How low can the lattice energy of rigid-ion LiVN₂ be, over all crystal structures?

Ions are modelled as classical hard spheres with central point charges: Li⁺ of radius 0.75 Å, V⁵⁺ of radius 0.45 Å and N³⁻ of radius 1.45 Å. Two ions that don't overlap have the energy Z_i Z_j/r, with r in Å, so the unit is e²/(4πε₀ Å), about 14.4 eV. The radii only define a model, which needn't reproduce a real compound. Bound E₀, the infimum of the Ewald energy per formula unit over all periodic arrangements with the composition LiVN₂, at any density and with any cell.

Bounds are rounded outwards (lower ones down, upper ones up). Gaps come from the printed bounds.

Onsager spreads each charge over its ion's surface. By Newton's theorem no pair energy changes, and the total with the self-energies Z²/(2R) is a nonnegative field energy. So E₀ ≥ −(1/0.75 + 25/0.45 + 18/1.45)/2 ≈ −(1.3333 + 55.5556 + 12.4138)/2 ≥ −34.7. Shells of like sign may overlap, since that only lowers their repulsion. So the cations' shells can grow by δ if the anions' shrink by δ. The best δ solves 1/(0.75 + δ)² + 25/(0.45 + δ)² = 18/(1.45 − δ)², and δ = 0.58 gives E₀ ≥ −(1/1.33 + 25/1.03 + 18/0.87)/2 ≈ −(0.7519 + 24.2718 + 20.6897)/2 ≥ −22.86.

The contact distances are Li–Li 1.5, Li–V 1.2, Li–N 2.2, V–V 0.9, V–N 1.9, N–N 2.9, and the radius ratios are 0.52 and 0.31. Each structure type (or its antitype) below has its free parameters tuned within a range and is shrunk until ions touch. Only the nearest shells are listed.
type | N around Li | N around V | touching, to 0.5% | volume (Å³) | E, at most
chalcopyrite (c/a = 2.1) | 4 at 2.20, 4 at 3.62 | 4 at 1.90, 4 at 3.79 | Li–N, V–N | 52.2 | −17.60
α-NaFeO₂ (c/a = 5.4) | 6 at 2.21, 6 at 3.65 | 6 at 2.05, 6 at 3.56 | Li–N, N–N | 38.3 | −17.02
γ-LiFeO₂ (c/a = 1.91) | 6 at 2.20, 8 at 3.70 | 2 at 2.00, 4 at 2.20 | Li–N, N–N | 40.6 | −16.99
The first is I-42d with a = 4.632 and c/a = 2.1, Li at (0, 0, 0), V at (0, 0, 1/2), N at (0.308, 1/4, 1/8).
The chalcopyrite type lies 5.26 above the better smearing bound. No shells overlap in it, so all of that is field energy.

More generally, replace each pair energy by a smooth h_ij(r) that is no larger beyond contact. If the matrix of Fourier transforms ĥ_ij(k) is positive semidefinite, the sum of h over all pairs and self-pairs is a sum of squares over k, so E₀ ≥ −[h_LiLi(0) + h_VV(0) + 2h_NN(0)]/2. A semidefinite program takes h_ij as a Gaussian-smoothed pair energy plus a polynomial in r² times a Gaussian, and interval arithmetic verifies it. Its dual is the relaxed optimum, a set of neighbour shells (uncertified, and counted only above 0.02 neighbours) that no crystal need have. Gaps are relative to the best lattice energy found.
method | N touching Li | N touching V | h_LiLi(0), h_VV(0), h_NN(0) | lower bound | gap | seconds (per Gaussian width)
ionic radii | – | – | 1.333, 55.556, 6.207 | −34.7 | 97% | –
shifted radii | – | – | 0.752, 24.272, 10.345 | −22.86 | 30% | –
degree 3 | 1.22 | 6.79 | 0.5923, 17.8332, 10.4173 | −19.64 | 12% | 1.3
degree 7 | 1.14 | 6.04 | 0.579, 17.522, 10.019 | −19.07 | 8.4% | 2.2
degree 15 | 1.13 | 5.96 | 0.579, 17.552, 9.959 | −19.03 | 8.1% | 3.4
degree 23 | 1.13 | 5.96 | 0.579, 17.553, 9.957 | −19.03 | 8.1% | 7.4
So −19.03 ≤ E₀ ≤ −17.60.

nearest shells | relaxed optimum | chalcopyrite type
Li around Li | 7.52 at 3.79, 0.92 at 4.58 | 4 at 3.36, 4 at 4.63
V around Li | 0.83 at 3.50, 2.88 at 5.69 | 4 at 3.28, 4 at 3.36
N around Li | 1.13 at 2.20, 2.63 at 3.97 | 4 at 2.20, 4 at 3.62
V around V | 11.1 at 3.22, 3.02 at 3.90 | 4 at 3.36, 4 at 4.63
N around V | 5.96 at 1.90, 17.8 at 3.66 | 4 at 1.90, 4 at 3.79
N around N | 12.8 at 2.90, 9.99 at 4.38 | 2 at 2.92, 4 at 3.19
Without the hard cores between like charges, the bound falls to −20.41, and the optimum has N–N pairs at 2.28.